Extinction rate of a population with dormancy

Each site of an infinite chain is empty (0) or holds a particle (active, A, or dormant, D). Strings of adjacent sites change as follows:
A → 0 at rate 1
A → D at rate 0.5
D → A at rate 0.75
A0 → AA and 0A → AA at rate 0.5 each
AD → AA and DA → AA at rate 1.5 each
Bound the gap α above the empty state: the supremum of the rates at which the mean particle number decays exponentially from every finite start.

Bounds are rounded outwards (lower ones down, upper ones up). The percentage width comes from the printed bounds.

Let [w] count the occurrences of a pattern w, with * for any site, and let a prime denote the expected rate of change. Empty sites can be eliminated, as in [A0] = [A] − [AA] − [AD]. Then
[A]′ = −0.5[A] + 0.75[D] − [AA] + [AD] + [DA]
[D]′ = 0.5[A] − 0.75[D] − 1.5[AD] − 1.5[DA]
[AA]′ = [A] − 4[AA] + 1.75[AD] + 1.75[DA] + [A*A] − [AAA] + 2[ADA]
[AD]′ = 0.5[AA] − 3.75[AD] + 0.75[DD] + 0.5[A*D] − 0.5[AAD] − 1.5[ADA] + [ADD]
[DA]′ = 0.5[AA] − 3.75[DA] + 0.75[DD] − 1.5[ADA] + 0.5[D*A] − 0.5[DAA] + [DDA]
[DD]′ = 0.5[AD] + 0.5[DA] − 1.5[DD] − 1.5[ADD] − 1.5[DDA]

Lower bounds. These equations need not close. It is enough to find a combination F, at least a multiple of the particle number, with F′ ≤ −γF in every finite configuration; then α ≥ γ.
- F = [A] + [D] has F′ = −[AA] − 0.5[AD] − 0.5[DA]. On the configurations A, D, AA, AD, DA, DD, −F′/F is 0, 0, 0.50, 0.25, 0.25, 0. In general −F′ = [AA] + 0.5[AD] + 0.5[DA] ≥ 0, which does not show decay.
- F = 72[A] + 100[D] − 29[AA] − 36[AD] − 41[DA] − 45[DD] = 40[A] + 55[D] + 32[0A] + 36[0D] + 3[AA] + 9[D0] has F′ = −15[A] − 21[D] + 5.5[AA] − 16.25[AD] + 2.5[DA] + 9.75[DD] − 29[A*A] − 18[A*D] + 29[AAA] + 18[AAD] + 57.5[ADA] + 31.5[ADD] − 20.5[D*A] + 20.5[DAA] + 26.5[DDA]. On the configurations A, D, AA, AD, DA, DD, −F′/F is 0.21, 0.21, 0.21, 0.38, 0.26, 0.21. In general −F′ − 0.2F = 0.6[A] + 0.25[D] + 0.45[0D] + 0.3[AA] + 1.4[AD] + 0.3[D0] + 6[0DA] + 29[A0A] + 18[A0D] + 22.5[AD0] + 9[ADD] + 20.5[D0A] ≥ 0, so α ≥ 0.2.

Upper bounds. Ending the process once its particles span more than 2 sites only speeds the decay. The shapes A, D, AA, AD, DA, DD then have the generator G = [[−2.5,0.5,1,0,0,0], [0.75,−0.75,0,0,0,0], [2,0,−4,0.5,0.5,0], [0,1,2.25,−4.25,0,0.5], [0,1,2.25,0,−4.25,0.5], [0,0,0,0.75,0.75,−1.5]]. The vector f = (22, 50, 21, 31, 31, 43) has −Gf = (9, 21, 9, 13, 13, 18) ≤ 0.429f, so α ≤ 0.429. Widths 1, 2, 3, 5, 7 with f optimized give 0.557, 0.419, 0.335, 0.265, 0.2448 (the last in 2 s).

An F with F′ ≥ −γF likewise gives α ≤ γ. Linear programs over the patterns up to each length, verified in integers, give:
length | α ≥ | α ≤ | seconds
1 | none | 0.853 | 0.2
2 | 0.210 | 0.416 | 0.2
3 | 0.231 | 0.298 | 0.2
4 | 0.2356 | 0.263 | 0.7
5 | 0.2365 | 0.249 | 8

So 0.2365 ≤ α ≤ 0.2448, a width of 3.4% of the upper bound. Of the lengths tried, 2 is the first to prove exponential extinction.